Saturation field of competing exchange on a partly diamond-decorated hyperhoneycomb lattice, J = (1, −1, 0.5)

Spins 1/2 sit on the infinite hyperhoneycomb lattice with each bond of one kind replaced by a bonded pair of sites, each joined to both its ends. Its 3D cell has twelve sites (A1 to A4, B1 to B8), and A4(0,0,−1) is A4 shifted by (0,0,−1) cells. Each cell's 22 bonds form three symmetry classes:
class 1, J₁ = 1: A1–A2, A3–A4(0,0,−1) (original bonds, making dimers)
class 2, J₂ = −1: A1–B1, A1–B4, A1–B5(0,1,0), A1–B6(0,1,0), A2–B2, A2–B3, A2–B7(−1,0,0), A2–B8(−1,0,0), A3–B1, A3–B4, A3–B5, A3–B6, A4–B2, A4–B3, A4–B7, A4–B8 (making one-dimensional strands)
class 3, J₃ = 0.5: B1–B4, B2–B3, B5–B6, B7–B8 (making dimers)
H = Σ J Sᵢ·Sⱼ − h Σ Sᶻᵢ counts each bond once, with ħ = 1. Bound h*, the least h at which the fully polarized state is a ground state.

Bounds are rounded outwards (lower ones down, upper ones up). Gaps come from the printed bounds.

Let p₁, p₂, p₃ average the singlet projector Π = 1/4 − S·S by class, and n average ν = 1/2 − Sᶻ. A cell's energy exceeds the polarized state's by −2p₁ + 16p₂ − 2p₃ + 12hn. Since 0 ≤ Πᵢⱼ ≤ νᵢ + νⱼ, and the antiferromagnetic couplings sum to 1 at A1 and 0.5 at B1, h* ≤ 1.

Give a magnon, or one flipped spin, the amplitudes u = −7, 7, −7, 7, −5, 5, 5, −5, −5, −5, 5, 5 on A1, A2, A3, A4, B1, B2, B3, B4, B5, B6, B7, B8 in every cell. A bond's Π is then (Δu)²/2, and by class Σ(Δu)² is 2 × 14² = 392, 16 × 2² = 64 and 0. So h* ≥ (392 − 64)/(2 × 396) = 41/99 > 0.414.

A search for compact bound states of two, three or four magnons found none that beats one magnon.

Spread the coefficients of −2p₁ + 16p₂ − 2p₃ + 12hn over a cluster to make an operator W, perhaps with added terms whose weights cancel over equivalent places. If W ≥ 0, then summing its symmetry copies shows that no state lies below the polarized one, so h* ≤ h. Here is one of 7 clusters tried with tuned weights, the best trade-off of bound and simplicity in its size range:
I, a triangle with one of its four neighbours: A3, B1, B4, A4(0,0,−1)
The table has the best h at which a search by Newton's method certified each, to 0.001, with the number of free weights in brackets.
cluster | sites | equal weights | tuned weights | added pair terms | added three-site terms | gap relative to 0.414 | seconds
I | 4 | 0.646 | 0.415 (1) | none free | none free | 0.24% | 0.4

At h = 0.42, number the sites of I from 1 to 4 and share out these weights evenly:
Π, class 1, total −2: −2 over 1–4
Π, class 2, total 16: 16 over 1–2, 1–3
Π, class 3, total −2: −2 over 2–3
ν, A sites, total 1.68: −0.32 over 1; 2 over 4
ν, B sites, total 3.36: 3.36 over 2, 3
With 1 to 4 flipped spins, W's lowest levels are 0.015, 0.86, 1.8, 5.0. Interval Cholesky factorization proves W ≥ 0.015 outside the polarized state, where it vanishes, so h* ≤ 0.42. The table's 0.415 comes from a separate certificate at that h, with the weights tuned to seven decimals.

The best upper bound is the table's entry for I with tuned weights, whose certificate isn't printed. So 0.414 ≤ h* ≤ 0.415. The two sides are only 0.001 apart.